Ising model on the honeycomb bilayer, with J₁, J₁′, J₂, J₃, J₄′ and h

The infinite honeycomb bilayer consists of the integer points (x, y, z) with z = 0 or 1 and x − y not divisible by 3, with metric R² = x² + xy + y² + z². Each site has a spin σ = ±1, and H = Σ J σᵢσⱼ − Σ h σᵢ, counting each pair once, with couplings labelled by symmetry class.

class | R² | example | pairs per site
1 | 1 | (1,0,0) to (0,1,0), Δz = 0 | 3/2
1′ | 1 | (1,0,0) to (1,0,1), Δz = ±1 | 1/2
2 | 2 | (0,1,0) to (1,0,1) | 3/2
3 | 3 | (2,0,0) to (0,1,0) | 3
4′ | 4 | (−1,0,0) to (1,0,0), Δz = 0 | 3/2

Bound the ground-state energy per site, E₀, for (J₁, J₁′, J₂, J₃, J₄′, h) = (10, 4, 7, 7, 2, 1), (10, 8, 5, 7, 2, 27), (20, 5, −13, 13, 7, 44) and (20, 22, 8, 7, 7, 85).

With spatial averages M = ⟨σ⟩ and C = ⟨σᵢσⱼ⟩, the energy per site is E = (3/2)J₁C₁ + (1/2)J₁′C₁′ + (3/2)J₂C₂ + 3J₃C₃ + (3/2)J₄′C₄′ − hM. An inequality that holds in every state of a small cluster can be averaged over all the cluster's symmetry images. That makes it a linear constraint on these moments in any configuration, periodic or not. Below, a, b, c, … are the values on a cluster's sites, in order, and brackets give the classes of their pairs. Each step adds a constraint that the last optimum violates, and minimizes E again. The steps were picked from a wider search, with the final certificate known.

For (10, 4, 7, 7, 2, 1), E = −M + 15C₁ + 2C₁′ + (21/2)C₂ + 21C₃ + 3C₄′. Term by term, E ≥ −105/2 at the moments (M, C₁, C₁′, C₂, C₃, C₄′) = (1, −1, −1, −1, −1, −1).
On the pair a (1,0,0), b (1,0,1) [in class 1′], L₁ = ⟨(1−a)(1−b)⟩ = 1 − 2M + C₁′ ≥ 0. It was −2 at the last optimum; now linear programming gives E ≥ −103/2 at (0, −1, −1, −1, −1, −1).
On the equilateral triangle a (1,−1,0), b (2,0,0), c (0,1,0) [all pairs in class 3], ⟨(a+b+c)²⟩ = 3 + 6C₃ ≥ 1, as the sum is odd, so L₂ = 1 + 3C₃ ≥ 0. It was −2; now E ≥ −75/2 at (0, −1, −1, −1, −1/3, −1).
On the tetrahedron a (1,−1,0), b (2,0,0), c (0,1,0), d (1,0,1) [ad, bd, cd in class 2; ab, ac, bc in 3], ⟨(a+b+c+d−1)²⟩ = 5 − 8M + 6C₂ + 6C₃ ≥ 1, so L₃ = 2 − 4M + 3C₂ + 3C₃ ≥ 0. It was −2; now E ≥ −37 at (−1/2, −1, −1, −1, −1/3, −1).
On a (1,−1,0), b (1,0,0), c (2,0,0), d (0,1,0), e (1,0,1) [ab, bc, bd in 1; be in 1′; ae, ce, de in 2; ac, ad, cd in 3], ⟨(a+b+c+d+e)²⟩ = 5 + 6C₁ + 2C₁′ + 6C₂ + 6C₃ ≥ 1, so L₄ = 2 + 3C₁ + C₁′ + 3C₂ + 3C₃ ≥ 0. It was −6; now E ≥ −20 at (1/2, −1, 1, 1/3, −1/3, −1).
On a (1,0,0), b (2,0,0), c (0,1,0), d (2,1,0), e (0,2,0) [ab, ac, bd, ce in 1; ad, ae, bc, de in 3; be, cd in 4′], ⟨(a+b+c+d+e)²⟩ = 5 + 8C₁ + 8C₃ + 4C₄′ ≥ 1, so L₅ = 1 + 2C₁ + 2C₃ + C₄′ ≥ 0. It was −8/3; now E ≥ −13 at (−1/2, 1/3, 1, −1, −1/3, −1).
On (1,0,0), (0,1,0), (1,0,1) [ab in 1; ac in 1′; bc in 2], (b+c−a)² ≥ 1 gives L₆ = 1 − C₁ − C₁′ + C₂ ≥ 0. It was −4/3; now E ≥ −25/2 at (0, −1/3, 1, −1/3, −1/3, 1/3).
The certificate is E + 25/2 = (13/8)L₂ + (1/4)L₃ + (25/8)L₄ + 3L₅ + (3/8)L₆ + (3/4)(1 − C₁′), in which no term is negative. From above, a search of periodic cells suggests σ = −1 only where 4x − y ≡ 1, 2, 4, 11 mod 12 (16-site cell). Per cell 16 of 24, 0 of 8, 16 of 24, 32 of 48 and 8 of 24 pairs are antiparallel, which matches the optimum, so E₀ = −25/2.
Relative to the ordering energy (a uniformly random configuration’s energy minus this one’s), 25/2, the gap went 320%, 312%, 200%, 196%, 60%, 4.0%, 0, and dropping one constraint reopens it to 26% (L₂), 8.0% (L₃), 108% (L₄), 60% (L₅) or 4.0% (L₆). For general couplings the multipliers are (8J₃ − 2J₁ − 2J₂ − 4J₄′ − h)/8 on L₂, h/4 on L₃, (2J₁ + 2J₂ − 4J₄′ − h)/8 on L₄, 3J₄′/2 on L₅, (6J₂ + 12J₄′ − 6J₁ − 3h)/8 on L₆ and (4J₁ − 2J₁′ − 2J₂ − 8J₄′ + h)/4 on (1 − C₁′). Varying h alone, the proof holds for 0 ≤ h ≤ 2.

For (10, 8, 5, 7, 2, 27), E = −27M + 15C₁ + 4C₁′ + (15/2)C₂ + 21C₃ + 3C₄′. With L₁ to L₆, E ≥ −30 at (1, −1, 1, 2/3, 0, 1).
On (2,0,0), (0,1,0) [in class 3], L₇ = ⟨(1−a)(1−b)⟩ = 1 − 2M + C₃ ≥ 0. It was −1; now E ≥ −49/2 at (2/3, −1, 1/3, −1/9, 1/3, 1/3).
On the centred triangle a (1,−1,0), b (1,0,0), c (2,0,0), d (0,1,0) [ab, bc, bd in 1; ac, ad, cd in 3], ⟨(a+b+c+d−1)²⟩ = 5 − 8M + 6C₁ + 6C₃ ≥ 1, so L₈ = 2 − 4M + 3C₁ + 3C₃ ≥ 0. It was −8/3; now E ≥ −35/2 at (1/2, −2/3, 0, −2/3, 2/3, −1).
On the square a (1,0,0), b (0,1,0), c (1,0,1), d (0,1,1) [ab, cd in 1; ac, bd in 1′; ad, bc in 2], ⟨(a+b+c+d−1)²⟩ = 5 − 8M + 4C₁ + 4C₁′ + 4C₂ ≥ 1, so L₉ = 1 − 2M + C₁ + C₁′ + C₂ ≥ 0. It was −4/3; now E ≥ −67/4 at (1/4, 0, −1/2, 0, −1/3, −1/3).
On the regular hexagon a (1,0,0), b (2,0,0), c (0,1,0), d (2,1,0), e (0,2,0), f (1,2,0) [ab, ac, bd, ce, df, ef in 1; ad, ae, bc, bf, cf, de in 3; af, be, cd in 4′], ⟨(a+b+c+d+e+f−1)²⟩ = 7 − 12M + 12C₁ + 12C₃ + 6C₄′ ≥ 1, so L₁₀ = 1 − 2M + 2C₁ + 2C₃ + C₄′ ≥ 0. It was −1/2; now E ≥ −61/4 at (1/4, 0, −1/2, 0, −1/3, 1/6).
The certificate is E + 61/4 = (5/8)L₁ + (7/4)L₂ + (11/8)L₃ + (15/8)L₈ + (27/8)L₉ + 3L₁₀. Take σ = −1 only where x − 7y + 2z ≡ 0, 2, 3, 6, 10, 13, 16, 20, 23 mod 24 (32-site cell). Per cell 24 of 48, 12 of 16, 24 of 48, 64 of 96 and 20 of 48 pairs are antiparallel, which matches the optimum, so E₀ = −61/4.
Relative to the ordering energy, 61/4, the gap went 97%, 61%, 15%, 9.8%, 0, and dropping one constraint reopens it to 0.91% (L₁), 8.2% (L₂), 14% (L₃), 15% (L₈), 3.0% (L₉) or 9.8% (L₁₀). For general couplings the multipliers are (J₁′ + 3J₄′ + 3h − 6J₁ − 6J₂)/8 on L₁, (J₁′ + 4J₃ − J₄′ − h)/4 on L₂, (2J₂ + J₄′ + h − 2J₁ − J₁′)/8 on L₃, (2J₁ − J₁′ − 2J₂ − 7J₄′ + h)/8 on L₈, (6J₁ + 3J₁′ + 6J₂ − 3J₄′ − 3h)/8 on L₉ and 3J₄′/2 on L₁₀. Varying J₂ alone, the proof holds for 1/2 ≤ J₂ ≤ 35/6. Below 1/2 the structure is beaten by σ = −1 only at (0,1,0), (0,2,0), (1,0,1), (2,0,1), with periods (3,0,0), (0,3,0) (12-site cell), with moments (1/3, 1/9, −1/3, 1/9, −1/3, 1/9).

For (20, 5, −13, 13, 7, 44), E = −44M + 30C₁ + (5/2)C₁′ − (39/2)C₂ + 39C₃ + (21/2)C₄′. With L₁ to L₁₀, E ≥ −87/2 at (1/3, 1/9, −1/3, 1, −1/3, 1/9).
On (2,0,0), (0,1,0), (1,0,1) [ac, bc in 2; ab in 3], (a+b−c)² ≥ 1 gives L₁₁ = 1 − 2C₂ + C₃ ≥ 0. It was −4/3; now E ≥ −71/2 at (1, −1/3, 1, 1, 1, −1/3).
On (1,0,0), (0,1,0) [in class 1], L₁₂ = ⟨(1−a)(1−b)⟩ = 1 − 2M + C₁ ≥ 0. It was −4/3; now E ≥ −127/4 at (1/2, 0, 0, 1/2, 0, 0).
On the sites of L₃, ⟨(a+b+c−d−1)²⟩ = 5 − 4M − 6C₂ + 6C₃ ≥ 1, so L₁₃ = 2 − 2M − 3C₂ + 3C₃ ≥ 0. It was −1/2; now E ≥ −185/6 at (1/3, −1/3, −1/3, 5/9, 1/9, 1/9).
The certificate is E + 185/6 = (5/2)L₁ + (11/6)L₈ + (21/2)L₁₀ + 7L₁₁ + (7/2)L₁₂ + (11/6)L₁₃. Take σ = −1 only at (0,−1,0), (2,0,0), (0,1,0), (1,3,0), (−1,0,1), (1,0,1), (0,2,1), (0,4,1), with periods (3,−3,0), (3,3,0) (24-site cell). Per cell 24 of 36, 8 of 12, 8 of 36, 32 of 72 and 16 of 36 pairs are antiparallel, which matches the optimum, so E₀ = −185/6.
Relative to the ordering energy, 185/6, the gap went 41%, 15%, 3.0%, 0, and dropping one constraint reopens it to 1.8% (L₁), 4.5% (L₈), 26% (L₁₀), 15% (L₁₁), 15% (L₁₂) or 3.0% (L₁₃). As C₃ = 1/9 + (2/9)L₈ − (1/3)L₁₁ − (2/3)L₁₂ + (2/9)L₁₃, any configuration within ε of E₀ has 1/9 − (4/21)ε ≤ C₃ ≤ 1/9 + (4/33)ε.

For (20, 22, 8, 7, 7, 85), E = −85M + 30C₁ + 11C₁′ + 12C₂ + 21C₃ + (21/2)C₄′. With L₁ to L₁₃, E ≥ −1249/26 at (8/13, 3/13, 3/13, −3/13, 5/13, −1).
On the rectangle a (0,−1,0), b (−1,0,0), c (1,0,0), d (0,1,0) [ab, cd in 1; ac, bd in 3; ad, bc in 4′], ⟨(a+b+c+d−1)²⟩ = 5 − 8M + 4C₁ + 4C₃ + 4C₄′ ≥ 1, so L₁₄ = 1 − 2M + C₁ + C₃ + C₄′ ≥ 0. It was −8/13; now E ≥ −85/2 at (1/2, 0, 0, 0, 0, 0).
On the sites of L₄, ⟨(a+b+c+d+e−2)²⟩ = 9 − 20M + 6C₁ + 2C₁′ + 6C₂ + 6C₃ ≥ 1, so L₁₅ = 4 − 10M + 3C₁ + C₁′ + 3C₂ + 3C₃ ≥ 0. It was −1; now E ≥ −547/14 at (3/7, −1/7, −1/7, 1/7, 1/7, −1/7).
On the sites of L₁₀, ⟨(a+b+c+d+e+f−3)²⟩ = 15 − 36M + 12C₁ + 12C₃ + 6C₄′ ≥ 1, so L₁₆ = 7 − 18M + 6C₁ + 6C₃ + 3C₄′ ≥ 0. It was −8/7; now E ≥ −515/14 at (4/7, 3/7, 1/7, −3/7, 11/21, −17/21).
On (−1,0,0), (1,0,0) [in class 4′], L₁₇ = ⟨(1−a)(1−b)⟩ = 1 − 2M + C₄′ ≥ 0. It was −20/21; now E ≥ −215/6 at (1/3, 1/9, −1/3, −1/9, −1/9, −1/3).
The certificate is E + 215/6 = (2/3)L₁ + (1/3)L₃ + 10L₉ + (1/3)L₁₅ + (19/6)L₁₆ + L₁₇. Take σ = −1 only at (−1,0,0), (0,1,0), (0,2,0), (1,3,0), (1,−1,1), (1,0,1), (2,1,1), (0,4,1), with periods (3,−3,0), (3,3,0) (24-site cell). Per cell 16 of 36, 8 of 12, 20 of 36, 40 of 72 and 24 of 36 pairs are antiparallel, which matches the optimum, so E₀ = −215/6.
Relative to the ordering energy, 215/6, the gap went 34%, 19%, 9.0%, 2.7%, 0, and dropping one constraint reopens it to 0.74% (L₁), 14% (L₉), 0.74% (L₁₅), 9.0% (L₁₆) or 2.7% (L₁₇). Dropping just L₃ costs nothing. The simpler choice of σ = −1 only where x − y + 3z ≡ 2 mod 6 (8-site cell) has moments (1/2, 0, 0, 0, 1/3, 0), so the certificate's nonzero term is L₃ = 1, and it lies (1/3)·1 = 1/3 above the lower bound.

The searches whose results were kept took 0.9 s.